Weighted Anderson clusters for the spin-½ Heisenberg chain of corner-sharing hexagons

Each cell n ∈ ℤ has spins aₙ, bₙ, cₙ, dₙ and fₙ of length ½ (ħ = 1), and

H = Σₙ [aₙ·bₙ + aₙ·cₙ + dₙ·aₙ₊₁ + fₙ·aₙ₊₁ + 2 (bₙ·dₙ + cₙ·fₙ)].

Bound the ground-state energy per cell, e, by sharing each coupling among its copies in a finite cluster, equally and then optimally.

Gaps and percentage ranges come from the printed, rounded bounds, and the ranges are rounded outwards (lower ends down, upper ends up).

If the translates of K add up to H, then e is at least K's lowest level. All bounds are verified and rounded outwards. On the consecutive sites a₁, b₁, c₁, d₁, f₁, a₂ (written a₁…a₂), equal shares give

K = a₁·b₁ + a₁·c₁ + d₁·a₂ + f₁·a₂ + 2 (b₁·d₁ + c₁·f₁).

The sectors of K begin at −3.856 for total spin 0 (5 multiplets), −3.260 for 1 (9), −0.781 for 2 (5) and 2 for 3 (1). The lowest is a root of λ³ + 4λ² − λ − 6. So e ≥ −3.856.

On a₁…b₂, equal shares give

K = (1/2) (a₁·b₁ + a₂·b₂) + a₁·c₁ + d₁·a₂ + f₁·a₂ + 2 (b₁·d₁ + c₁·f₁).

The sectors of K begin at −3.799 for total spin ½ (14 multiplets), −3.119 for 3/2 (14), −0.720 for 5/2 (6) and 2 for 7/2 (1). So e ≥ −3.799.

The lowest multiplet has ⟨a₁·b₁⟩ = −0.22 and ⟨a₂·b₂⟩ = −0.44. To first order, moving part of a positive coupling to a copy with a higher mean raises the level. Optimizing and rounding gives

K = 0.7 a₁·b₁ + 0.3 a₂·b₂ + a₁·c₁ + d₁·a₂ + f₁·a₂ + 2 b₁·d₁ + 2 c₁·f₁.

The sectors of K begin at −3.7832 for total spin ½, −3.167 for 3/2, −0.733 for 5/2 and 2 for 7/2. So e ≥ −3.784. This cluster's −3.782 in the table below uses the shares before rounding.

Matrix-product states of bond dimension χ give e ≤ −2.853 (χ = 2), −3.550 (χ = 4), −3.599 (χ = 8), −3.605 (χ = 16), −3.606 (χ = 32) and −3.60699 (χ = 48). For 13 of the 35 clusters tried, picked by their results, the table has the lower bound with equal shares, that level's total spin, and the bound with optimized shares. A gap is the distance to −3.60699 as a fraction of |e| ≈ 3.60699.

cluster | spins | states | equal shares | total spin | gap | optimized | gap | time
a₁…a₂ | 6 | 64 | −3.856 | 0 | 6.9% | −3.856 | 6.9% | 0.02 s
a₁…b₂ | 7 | 128 | −3.799 | ½ | 5.3% | −3.782 | 4.9% | 0.02 s
a₁…c₂ | 8 | 256 | −3.774 | 1 | 4.6% | −3.727 | 3.3% | 0.03 s
b₁…d₂ | 8 | 256 | −4.041 | 0 | 12% | −4.041 | 12% | 0.02 s
c₁…f₂ | 8 | 256 | −4.041 | 0 | 12% | −4.041 | 12% | 0.02 s
d₁…a₃ | 8 | 256 | −3.774 | 1 | 4.6% | −3.727 | 3.3% | 0.03 s
f₁…b₃ | 8 | 256 | −3.986 | 0 | 11% | −3.772 | 4.6% | 0.04 s
b₁…f₂ | 9 | 512 | −3.709 | ½ | 2.8% | −3.709 | 2.8% | 0.02 s
a₁…f₂ | 10 | 1024 | −3.900 | 0 | 8.1% | −3.709 | 2.8% | 0.07 s
a₁…a₃ | 11 | 2048 | −3.674 | ½ | 1.9% | −3.654 | 1.3% | 0.08 s
a₁…b₃ | 12 | 4096 | −3.774 | 0 | 4.6% | −3.654 | 1.3% | 0.3 s
a₁…c₃ | 13 | 8192 | −3.760 | ½ | 4.2% | −3.654 | 1.3% | 0.7 s
a₁…d₃ | 14 | 16384 | −3.788 | 0 | 5.0% | −3.650 | 1.2% | 2 s

So −3.650 ≤ e ≤ −3.60699. The lower bound comes from the row a₁…d₃, whose shares are listed below. The cluster b₁…d₂, which cuts a₁·b₁, a₁·c₁ on the left and d₂·a₃, c₂·f₂ on the right, leaves an optimized gap of 0.43401, which is 3.6 times the 0.12001 of a₁…c₂, which cuts d₀·a₁, f₀·a₁ on the left and b₂·d₂, c₂·f₂ on the right. On a₁…a₃ optimizing gains 0.020. With the rest kept equal, reweighting aₙ·bₙ, aₙ·cₙ, dₙ·aₙ₊₁ and fₙ·aₙ₊₁ alone recovers over 99.9% of the unrounded gain; bₙ·dₙ and cₙ·fₙ alone, under 0.1%.

On a₁…d₃, the rounded shares below, listed from left to right, prove e ≥ −3.650. At the optimum, some state of the lowest level gives all copies of a term one mean. The means are uncertified.

term | copies' means at equal shares | new shares | common mean at the optimum | trial state
aₙ·bₙ | −0.46, −0.19, −0.13 | 0.25, 0.63, 0.12 | −0.271 | −0.261
aₙ·cₙ | −0.28, −0.13, −0.61 | 0.28, 0.72, 0 | −0.285 | −0.261
dₙ·aₙ₊₁ | −0.44, −0.26 | 0.66, 0.34 | −0.279 | −0.261
fₙ·aₙ₊₁ | −0.28, −0.18 | 0.64, 0.36 | −0.280 | −0.261
bₙ·dₙ | −0.51, −0.65, −0.73 | 0.91, 0.98, 0.11 | −0.636 | −0.640
cₙ·fₙ | −0.65, −0.70 | 0.9, 1.1 | −0.631 | −0.640

The classical energy is −2, so fluctuations deepen it by 80.3 to 82.5%. Linear spin-wave theory gives −3.2882, above [−3.650, −3.60699].

With coupling J on bₙ·dₙ and cₙ·fₙ, the cluster a₁…b₂ has these rounded best shares. The upper bounds use χ ≤ 16.

J | equal-share bound | shares of aₙ·bₙ | e ≥ | e ≤
0.5 | −2.224 | 0.45, 0.55 | −2.223 | −1.880
1 | −2.670 | 0.48, 0.52 | −2.669 | −2.399
3 | −5.135 | 0.75, 0.25 | −5.063 | −4.935
4 | −6.558 | 0.9, 0.1 | −6.428 | −6.331